Temple's inequality for a sech-type well in four-dimensional hyperbolic space

(a) A particle in four-dimensional hyperbolic space of curvature −1 has H = −∇² + V with V = −20 sech⁴r (ħ²/2m = 1), where r is the distance from a fixed point. E₀ is its lowest energy. Enclose E₀ from the mean and variance of H in simple states, with a proved bound on the next level.
(b) As in (a), with V = −36 sech⁴r.
(c) As in (a), with V = −60 sech⁴r.

Bounds are rounded outwards (lower ones down, upper ones up), and energy variances are rounded up. Gaps and percentages come from the rounded numbers as printed.

(a) The ground state has no node, so work among radial states. Here ∇²ψ = ψ″ + 3ψ′ coth r, with weight sinh³r. Put y = sech²r ∈ (0, 1], so that y′ = −2y tanh r, tanh²r = 1 − y and V = −20y².

Let E₁ be the bottom of the rest of the spectrum in this sector. The Pöschl–Teller potential V₀ = −20y has levels eₙ = 9/4 − (5/2 − 2n)² for n < 5/4, and a continuum from 9/4. Since
  V − V₀ = 20y − 20y² = 20y(1 − y) ≥ 0
min–max gives E₁ ≥ 2.

If E₁ ≥ ρ, then (H − E₀)(H − ρ) ≥ 0, so a state of mean energy η < ρ and variance σ² gives Temple's bounds η − σ²/(ρ − η) ≤ E₀ ≤ η. Take ρ = 2.

For ψ = φ = (sech r)^(9/2), (H + 27/4)ψ = (99y/4 − 20y²)φ. Averaging over the normalized φ², ⟨yⁿ⁺¹⟩/⟨yⁿ⟩ = (n + 3)/(n + 5), so ⟨y⟩ = 3/5, ⟨y²⟩ = 2/5, ⟨y³⟩ = 2/7 and ⟨y⁴⟩ = 3/14. Then
  (ψ, (H + 27/4)ψ) = ⟨99y/4 − 20y²⟩ = 297/20 − 8 = 137/20
  ‖(H + 27/4)ψ‖² = ⟨9801y²/16 − 990y³ + 400y⁴⟩ = 9801/40 − 1980/7 + 600/7 = 13407/280
so η = −27/4 + 137/20 = 1/10 and σ² = 13407/280 − (137/20)² = 2687/2800. Thus E₀ ≥ 1/10 − (2687/2800)/(2 − 1/10) = −431/1064 > −0.406.

For ψ = (1 + y)φ with φ = (sech r)^(7/2), Hψ = (−7/4 + 2y + 63y²/4 − 20y³)φ. Averaging over the normalized φ², ⟨yⁿ⁺¹⟩/⟨yⁿ⟩ = (n + 2)/(n + 4), so ⟨y⟩ = 1/2, ⟨y²⟩ = 3/10, ⟨y³⟩ = 1/5, ⟨y⁴⟩ = 1/7, ⟨y⁵⟩ = 3/28 and ⟨y⁶⟩ = 1/12. Then
  ‖ψ‖² = ⟨1 + 2y + y²⟩ = 1 + 1 + 3/10 = 23/10
  (ψ, Hψ) = ⟨−7/4 + y/4 + 71y²/4 − 17y³/4 − 20y⁴⟩ = −7/4 + 1/8 + 213/40 − 17/20 − 20/7 = −1/140
  ‖Hψ‖² = ⟨49/16 − 7y − 409y²/8 + 133y³ + 2689y⁴/16 − 630y⁵ + 400y⁶⟩ = 49/16 − 7/2 − 1227/80 + 133/5 + 2689/112 − 135/2 + 100/3 = 1121/1680
so η = (−1/140)/(23/10) = −1/322 and σ² = (1121/1680)/(23/10) − (1/322)² < 0.291. Thus E₀ ≥ −1/322 − 0.291/(2 + 1/322) > −0.149.

So −0.149 ≤ E₀ ≤ −0.003, a gap of 6.4% of the binding energy (2.28 below the continuum at 9/4). Numerically (uncertified) E₀ ≈ −0.0269. On the same scale the lower bounds −0.406 and −0.149 miss it by 17% and 5.4%, and the upper bounds 0.100 and −0.003 by 5.6% and 1.0%. By Eckart's inequality the last state has a squared overlap of at least (ρ − η)/(ρ − E₀) ≥ (645/322)/(2 + 0.149) ≥ 0.932 with the true one.

(b) Put y = sech²r ∈ (0, 1], so that y′ = −2y tanh r, tanh²r = 1 − y and V = −36y².

The Pöschl–Teller potential V₀ = −143y/4 has levels eₙ = 9/4 − (4 − 2n)² for n < 2, and a continuum from 9/4. Since
  V − V₀ + 1/4 = 1/4 + 143y/4 − 36y² = (1 − y)(1/4 + 36y) ≥ 0
min–max gives E₁ ≥ −7/4 − 1/4 = −2.

Take ρ = −2.

For ψ = φ = (sech r)^(13/2), (H + 91/4)ψ = (195y/4 − 36y²)φ. Averaging over the normalized φ², ⟨yⁿ⁺¹⟩/⟨yⁿ⟩ = (n + 5)/(n + 7), so ⟨y⟩ = 5/7, ⟨y²⟩ = 15/28, ⟨y³⟩ = 5/12 and ⟨y⁴⟩ = 1/3. Then
  (ψ, (H + 91/4)ψ) = ⟨195y/4 − 36y²⟩ = 975/28 − 135/7 = 435/28
  ‖(H + 91/4)ψ‖² = ⟨38025y²/16 − 3510y³ + 1296y⁴⟩ = 570375/448 − 2925/2 + 432 = 108711/448
so η = −91/4 + 435/28 = −101/14 and σ² = 108711/448 − (435/28)² = 4077/3136. Thus E₀ ≥ −101/14 − (4077/3136)/(−2 + 101/14) = −17435/2336 > −7.464.

For ψ = (1 + y)φ with φ = (sech r)^(11/2), (H + 7)ψ = (−27/4 + 9y + 111y²/4 − 36y³)φ. Averaging over the normalized φ², ⟨yⁿ⁺¹⟩/⟨yⁿ⟩ = (n + 4)/(n + 6), so ⟨y⟩ = 2/3, ⟨y²⟩ = 10/21, ⟨y³⟩ = 5/14, ⟨y⁴⟩ = 5/18, ⟨y⁵⟩ = 2/9 and ⟨y⁶⟩ = 2/11. Then
  ‖ψ‖² = ⟨1 + 2y + y²⟩ = 1 + 4/3 + 10/21 = 59/21
  (ψ, (H + 7)ψ) = ⟨−27/4 + 9y/4 + 147y²/4 − 33y³/4 − 36y⁴⟩ = −27/4 + 3/2 + 35/2 − 165/56 − 10 = −39/56
  ‖(H + 7)ψ‖² = ⟨729/16 − 243y/2 − 2349y²/8 + 1971y³/2 + 1953y⁴/16 − 1998y⁵ + 1296y⁶⟩ = 729/16 − 81 − 3915/28 + 9855/28 + 1085/32 − 444 + 2592/11 = 5539/2464
so η = −7 + (−39/56)/(59/21) = −3421/472 and σ² = (5539/2464)/(59/21) − (117/472)² < 0.739. Thus E₀ ≥ −3421/472 − 0.739/(−2 + 3421/472) > −7.389.

So −7.389 ≤ E₀ ≤ −7.247, a gap of 1.5% of the binding energy (9.52 below the continuum at 9/4). Numerically (uncertified) E₀ ≈ −7.2718. On the same scale the lower bounds −7.464 and −7.389 miss it by 2.0% and 1.2%, and the upper bounds −7.214 and −7.247 by 0.61% and 0.26%. By Eckart's inequality the last state has a squared overlap of at least (ρ − η)/(ρ − E₀) ≥ (2477/472)/(−2 + 7.389) ≥ 0.973 with the true one.

(c) Put y = sech²r ∈ (0, 1], so that y′ = −2y tanh r, tanh²r = 1 − y and V = −60y².

The Pöschl–Teller potential V₀ = −550y/9 has levels eₙ = 9/4 − (35/6 − 2n)² for n < 35/12, and a continuum from 9/4. Since
  V − V₀ = 550y/9 − 60y² = y(550/9 − 60y) ≥ 0
min–max gives E₁ ≥ −112/9.

Take ρ = −112/9.

For ψ = φ = sech⁹r, (H + 54)ψ = (90y − 60y²)φ. Averaging over the normalized φ², ⟨yⁿ⁺¹⟩/⟨yⁿ⟩ = (2n + 15)/(2n + 19), so ⟨y⟩ = 15/19, ⟨y²⟩ = 85/133, ⟨y³⟩ = 85/161 and ⟨y⁴⟩ = 51/115. Then
  (ψ, (H + 54)ψ) = ⟨90y − 60y²⟩ = 1350/19 − 5100/133 = 4350/133
  ‖(H + 54)ψ‖² = ⟨8100y² − 10800y³ + 3600y⁴⟩ = 688500/133 − 918000/161 + 36720/23 = 468180/437
so η = −54 + 4350/133 = −2832/133 and σ² = 468180/437 − (4350/133)² < 1.62. Thus E₀ ≥ −2832/133 − 1.62/(−112/9 + 2832/133) > −21.477.

So −21.477 ≤ E₀ ≤ −21.293, a gap of 0.78% of the binding energy (23.6 below the continuum at 9/4). Numerically (uncertified) E₀ ≈ −21.3356. On the same scale the lower bound misses it by 0.60%, and the upper by 0.18%. By Eckart's inequality this state has a squared overlap of at least (ρ − η)/(ρ − E₀) ≥ (10592/1197)/(−112/9 + 21.477) ≥ 0.979 with the true one.